Rydberg blockade on an 18-site patch of the maple-leaf lattice, at detuning Δ = 0.5

18 atoms sit on a triangular grid of spacing 1 (dots are empty):
 .   1   2   3   .
   4   5   6   .
 7   .   8   9   .
  10  11  12  13
14  15  16   .  17
   .  18   .   .
A radius of 1.9 blockades 56 pairs. No such pair may be doubly excited. In units of half the Rabi frequency, H = −Σ σˣᵢ − Δk on the allowed configurations, where k counts excited atoms and Δ = 0.5. Bound the lowest energy E₀.

Bounds, including those on Hψ/ψ, ⟨k⟩ and the cliques' levels, are rounded outwards (lower ones down, upper ones up). Widths come from the printed bounds.

Keeping the blockade only inside the cliques {1,2,4,5}, {3,6,9}, {7,10,11,14}, {8,12,13,16}, {15,18}, {17} enlarges the space, which can only lower the energy. Each clique is then a superatom whose drive grows as √size, with lowest level −(0.5 + √(0.25 + 4×4))/2 > −2.266, −(0.5 + √(0.25 + 4×3))/2 = −2, −(0.5 + √(0.25 + 4×2))/2 > −1.687 and −(0.5 + √(0.25 + 4×1))/2 > −1.281, so E₀ ≥ −3×2.266 − 2 − 1.687 − 1.281 = −11.766.

Off-diagonal elements are ≤ 0, so E₀ ≥ min Hψ/ψ for any ψ > 0 (Barta). The N(k) configurations with k excitations leave at most F(k) atoms free to be excited. Take ψ = 0.67ᵏ. Then Hψ/ψ (last column) is lowest for an excited set that leaves the most free:
k | N | such a set | its free atoms | F | −k/0.67 − 0.5k − 0.67F ≥
0 | 1 | {} | {1…18} | 18 | −12.06
1 | 18 | {17} | {1…11,14,15,16,18} | 15 | −12.05
2 | 97 | {1,3} | {7,8,10…18} | 11 | −11.36
3 | 192 | {1,3,17} | {7,8,10,11,14,15,16,18} | 8 | −11.34
4 | 138 | {1,3,7,17} | {8,15,16,18} | 4 | −10.66
5 | 33 | {1,3,7,8,17} | {15,18} | 2 | −11.31
6 | 2 | {1,3,7,8,15,17} | {} | 0 | −11.96
So this ψ gives E₀ ≥ −12.06. From above, ψ = 0.6ᵏ weights the rows by N×0.36ᵏ ≈ 1, 6.48, 12.6, 8.96, 2.32, 0.200, 0.00435. The unrounded weights give ⟨k⟩ ≥ 2.181, so E₀ ≤ −(0.5 + 2/0.6)⟨k⟩ ≤ −8.36.

Now let ψ be any function of k. Barta gives E₀ ≥ −11.22 if every ratio r(k) = ψ(k+1)/ψ(k) has F(k)r(k) ≤ 11.22 − 0.5k − k/r(k−1). Rounding each down:
  r(0) = 11.22/18 → 0.6233
  r(1) = (11.22 − 0.5 − 1/0.6233)/15 → 0.6077
  r(2) = (11.22 − 1 − 2/0.6077)/11 → 0.6299
  r(3) = (11.22 − 1.5 − 3/0.6299)/8 → 0.6196
  r(4) = (11.22 − 2 − 4/0.6196)/4 → 0.691
  r(5) = (11.22 − 2.5 − 5/0.691)/2 → 0.742
and finally 11.22 − 3 − 6/0.742 ≈ 0.13 ≥ 0. This is a tridiagonal eigenproblem with squared off-diagonals (k+1)F(k) = 18, 30, 33, 32, 20, 12. Rayleigh's upper bound replaces F(k) by its mean (k+1)N(k+1)/N(k), giving 18, 2²×97/18 ≈ 21.6, 3²×192/97 ≈ 17.8, 4²×138/192 ≈ 11.5, 5²×33/138 ≈ 5.98, 6²×2/33 ≈ 2.18.

Barta's and Rayleigh's bounds, each optimized separately, with parameters counted after symmetry and widths relative to the 5.8977 that driving provably gains below −3:
  ψ(k), from the two tridiagonal eigenvalues (6 parameters): [−11.2175, −8.4356], 47%
  a factor per excited atom (18 parameters): [−10.7465, −8.8252], 33%
  × a function of k (23 parameters): [−10.0307, −8.8454], 20%
  × a factor per free atom (40 parameters, 0.3 s): [−9.1589, −8.8909], 4.5%
  × pair factors at distance 2 in the blockade graph (105 parameters, 2 s): [−8.9973, −8.8955], 1.7%
  eigenvector (all 481 configurations): [−8.8978, −8.8977]

Elsewhere ψ(k) gives [−3.85, −3.40] at Δ = −4, [−9.79, −7.43] at Δ = 0, [−16.81, −13.43] at Δ = 2 and [−120.60, −120.10] at Δ = 20. For large Δ the ends approach −6Δ − 12/Δ and −6Δ − 2.18/Δ.